Lower bounds from spin-reflection positivity for a 15-site piece of the square lattice in the attractive Hubbard model

The sites, with one orbital each, lie on a square grid:

             1
 2   3   4   5   6   7
 8   9  10  11  12  13
        14  15

The 20 nearest-neighbour bonds are 2–3–4–5–6–7, 8–9–10–11–12–13, 14–15, 1–5, 2–8, 3–9, 4–10, 5–11, 6–12, 7–13, 10–14 and 11–15. The Hamiltonian is H = −Σ tᵢⱼhᵢⱼ + U Σ nᵢ↑nᵢ↓, where hᵢⱼ = Σσ (c†ᵢσ cⱼσ + h.c.) hops along a bond. The hopping tᵢⱼ is 0.5 on the diagonals 1–4, 1–6, 2–9, 3–8, 3–10, 4–9, 4–11, 5–10, 5–12, 6–11, 6–13, 7–12, 9–14, 10–15, 11–14 and 12–15, and 1 on the other bonds, with U = −1.

E(N) is the lowest energy of this finite lattice model with N electrons. We certify E(4) and its even neighbours.

Bounds are rounded outwards (lower ones down, upper ones up), unless marked ≈. Differences and percentages come from the printed numbers, and errors marked < are rounded up.

Every multiplet of 4 electrons has a state with two of each spin. Its amplitudes form a 105×105 matrix W, indexed by the up and down occupations a and b. H acts as L(W) = TW + WT + D∘W, where T is the one-body operator for two spinless fermions, ∘ multiplies entries and D(a, b) = −a·b. So D is minus a Gram matrix.

Replacing a Hermitian W by |W| can't raise that term and changes no other, so some lowest state has W₀ ⪰ 0 (Lieb). If W ≻ 0 and L(W) ⪰ eW, then E(4) tr(W₀W) = tr(W₀L(W)) ≥ e tr(W₀W). This matrix form of Barta's bound needs only 105×105 factorizations for 11,025 amplitudes. The one-electron levels are −4.1673, −2.9325, −1.9520, −1.5055, −0.4439, −0.0260, 0.4049, 0.6073, 0.8831, 0.9647, 1.3316, 1.5715, 1.6450, 1.7114 and 1.9076. W = 1 has L(W) = 2T − 2, so the lowest two give e ≈ 2×(−7.0998) − 2 = −16.1996. The best determinant found gives −14.52084 and a converged Lanczos vector −14.55549. Errors below are measured from the latter, as shares of the correlation energy between the two, 0.03465.

The matrix exp(−βT) is a number-projected BCS state, and multiplying its entries by exp(−gD), a Gutzwiller factor, keeps it positive. With tr W² = 1 and δ = 10⁻⁷ added to the diagonal, the largest e and the Rayleigh quotient bracket E(4) (a dash is below −100):

β | g = 0 | g = 0.05 | g = 0.1 | g = 0.2 | g = 0.3
0.3 | [−15.04, −9.7] | [−15.06, −9.4] | [−15.09, −9.2] | [−15.14, −8.7] | [−15.18, −8.1]
0.5 | [−14.79, −12.5] | [−14.80, −12.3] | [−14.82, −12.1] | [−14.87, −11.7] | [−14.91, −11.3]
0.7 | [−16.0, −13.61] | [−14.69, −13.5] | [−14.70, −13.4] | [−14.74, −13.2] | [−14.78, −12.9]
1.5 | [–, −14.42] | [−33, −14.44] | [−15.9, −14.44] | [−14.609, −14.40] | [−14.642, −14.31]
3 | [–, −14.520] | [−58, −14.540] | [−47, −14.5505] | [−44, −14.534] | [−45, −14.463]
10 | [–, −14.517] | [–, −14.538] | [–, −14.5493] | [–, −14.535] | [–, −14.468]

The best lower bound here, at β = 1.5 and g = 0.2, errs by 154%, and the best upper bound, at β = 3 and g = 0.1, by 14%. The latter state's own lower bound is worse than that of W = 1. Lanczos vectors grown from W = 1 needn't be positive, so δ is tuned for their lower bounds.

steps | least eigenvalue of W | δ | E(4) ≥ | error | E(4) ≤ | error
4 | −0.03 | 0.1 | −14.85 | 850% | −13.166 | >1000%
8 | −0.02 | 0.1 | −14.71 | 446% | −14.527 | 82%
12 | −5×10⁻⁴ | 0.01 | −14.573 | 51% | −14.55527 | 0.63%
16 | 3×10⁻⁶ | 0.001 | −14.5589 | 9.8% | −14.55549 | <0.03%

After 53 Lanczos steps, W's eigenvalues begin 0.997, 0.043, 0.028, 0.028 and 0.022. With δ = 10⁻⁷ it proves −14.55550 ≤ E(4) ≤ −14.55549, in 0.05 s. Other sectors go the same way.

N | size of W | free electrons | E(N) ≥ | E(N) ≤ | E(N) − E(N − 2)
2 | 15 | −8.3346 | −8.4488 | −8.4487 | –
4 | 105 | −14.1996 | −14.5555 | −14.5554 | [−6.1068, −6.1066]
6 | 455 | −18.1036 | −18.8309 | −18.8308 | [−4.2755, −4.2753]
8 | 1365 | −21.1146 | −22.3095 | −22.3094 | [−3.4787, −3.4785]

So at N = 4 the next pair costs 1.8311 to 1.8315 more than the last, against 1.9610 for free electrons.